Moment hierarchy for a compass–Heisenberg-type model on the pyrochlore lattice, K = (1, 1), J = 0.3

Spins 1/2 with Pauli matrices σ = (X, Y, Z) sit on the infinite pyrochlore lattice (corner-sharing tetrahedra). Its 3D cell has four sites (A1 to A3, B), and A2(0,0,−1) is A2 shifted by (0,0,−1) cells. Each cell's twelve bonds form two symmetry classes:
class 1, K₁ = 1: x-bonds A1–A2, A1–A3, A2–A3; y-bonds A1–A2(0,0,−1), A1–A3(1,0,0), A2–A3(1,0,1) (making sheets)
class 2, K₂ = 1: x-bonds A1–B(0,1,0), A2–B(0,1,1), A3–B(−1,1,0); y-bonds A1–B, A2–B, A3–B (making a connected net)
H = Σ K σᵞᵢσᵞⱼ + J Σ σᵢ·σⱼ counts each bond once, with J = 0.3. Here γ is the bond's own axis. Bound the ground-state energy per site, e.

Bounds and proved ranges are rounded outwards (lower ends down, upper ends up). Gaps and percentages come from the printed numbers.

Let k₁, k₂ be the means of ⟨σᵞσᵞ⟩ over each class and c₁, c₂ those of ⟨σ·σ⟩ over each class. Then e = 1.5 k₁ + 1.5 k₂ + 0.45 c₁ + 0.45 c₂. A symmetry that permutes the bonds' axes permutes X, Y and Z with them, by a rotation that includes time reversal if the permutation is odd. One bond is diagonal in Bell states, with levels −1.9, −0.7, 1.3, 1.3. Term by term, e ≥ −3 × 1.9 = −5.7000.

Any state bounds e from above. These repeat a unit along the given cell vectors, perhaps with commuting or disjoint gates on top, so that interval arithmetic can evaluate them on the infinite lattice.
optimized unit | repeated by | e ≤
16 unentangled spins | (1,1,2) (1,1,0) (1,−1,0) | −1.2240
16 spins with 48 commuting gates exp(−iθSᶻSᶻ), one a bond, in local axes | (1,1,2) (1,1,0) (1,−1,0) | −1.3932
one 16-site cluster | (1,1,2) (1,1,0) (1,−1,0) | −1.3424
one 16-site cluster joined by four 4-site gates | (2,0,0) (1,−1,1) (0,1,1) | −1.4075

The matrix ⟨P†Q⟩ over any list of operators is positive semidefinite in every state. A ground state averaged over symmetries keeps its energy, so entries can be equated under translations and 12 point operations, and many vanish or coincide by spin symmetries and time reversal. Optimizing over the remaining entries, or moments, is a semidefinite program, whose dual certificate is verified in interval arithmetic. Lists are centred on A1 and B, with 1 included, and reach is the sum of an operator's sites' distances from the centre, in bonds. For example, with A1, A2, A2(0,0,−1), B(0,1,0) as sites 0 to 3, the matrix's real part includes
P \ Q | X₀ | X₁ | X₂ | iZ₀Y₂ | iZ₀Y₃
X₀ | 1 | k₁ | ⟨X₀X₂⟩ | k₁ | ⟨Y₀Y₃⟩
X₁ | k₁ | 1 | ⟨X₁X₂⟩ | 0 | 0
X₂ | ⟨X₀X₂⟩ | ⟨X₁X₂⟩ | 1 | −⟨Z₀Z₂⟩ | 0
iZ₀Y₂ | k₁ | 0 | −⟨Z₀Z₂⟩ | 1 | ⟨Y₀Y₃⟩
iZ₀Y₃ | ⟨Y₀Y₃⟩ | 0 | 0 | ⟨Y₀Y₃⟩ | 1

rung | operators added (how many at each centre) | moments | e ≥ | relative gap to −1.4075 | uncertified k₁, k₂, c₁, c₂ | seconds
1 | X, Y, Z to reach 1 (21+21); H's own bond strings to reach 1 (18+18) | 19 | −1.6623 | 18% | −0.36, −0.44, −0.37, −0.65 | <0.1
2 | X, Y, Z to reach 4 (453+453); H's own bond strings to reach 3 (90+90) | 1271 | −1.6224 | 15% | −0.32, −0.40, −0.43, −0.78 | 2
3 | other Pauli strings on bonds to reach 2 (72+72) | 1384 | −1.6047 | 14% | −0.32, −0.40, −0.41, −0.74 | 3
4 | other Pauli strings on bonds to reach 4 (288+288); products of spins two steps apart to reach 2 (243+243) | 6140 | −1.5991 | 14% | −0.32, −0.40, −0.39, −0.73 | 58

Starting from rung 3's −1.6047, each group of operators is either dropped or extended by one shell, and the extensions' gains were used to choose rung 4:
operators | e ≥ if dropped | next reach (how many) | moments | e ≥ if extended
X, Y, Z | −1.6224 | not run | – | –
H's own bond strings | −1.6206 | 4 (144+144) | 1945 | −1.6047
other Pauli strings on bonds | −1.6224 | 3 (180+180) | 2057 | −1.6043
products of spins two steps apart | absent | 2 (243+243) | 3191 | −1.5994
Of the extensions that were run, that of products of spins two steps apart gains most, 0.0053 or 2.7% of that rung's gap.

Rung 4 raises the −5.7000 found by hand to −1.5991, with a separate certificate that isn't printed. So −1.5991 ≤ e ≤ −1.4075, which is 0.1835 to 0.3751 below the unentangled state's −1.2240. Diagonalizing 16 sites with periods (1,1,1) (1,−1,1) (1,−1,−1) gives an uncertified −1.4377. Minimizing and maximizing a mean under rung 3 and e ≤ −1.4075 bounds it too.
symmetry-averaged mean | rung 4, uncertified | best trial state | proved range
k₁ | −0.323 | −0.237 | −0.334 to −0.147
k₂ | −0.405 | −0.501 | −0.601 to −0.179
c₁ | −0.394 | 0.156 | not run
c₂ | −0.735 | −0.822 | −1.109 to −0.203

At other values of J, rung 3 and a state with commuting gates, its repeating unit and angles chosen afresh for each row, give these bounds, beside the rung's uncertified means:
J | e ≥ | e ≤ | relative gap | k₁ | k₂ | c₁ | c₂
−0.3 | −1.4528 | −1.2929 | 12% | −0.28 | −0.46 | 0.61 | 0.15
−0.1 | −1.3456 | −1.1850 | 14% | −0.31 | −0.57 | 0.47 | −0.32
0.1 | −1.3792 | −1.2257 | 13% | −0.31 | −0.57 | 0.43 | −0.82
0.5 | −1.9903 | −1.5984 | 25% | −0.32 | −0.32 | −0.73 | −0.65
0.7 | −2.4170 | −1.9009 | 27% | −0.30 | −0.29 | −0.78 | −0.68
1.1 | −3.3036 | −2.5717 | 28% | −0.28 | −0.28 | −0.77 | −0.72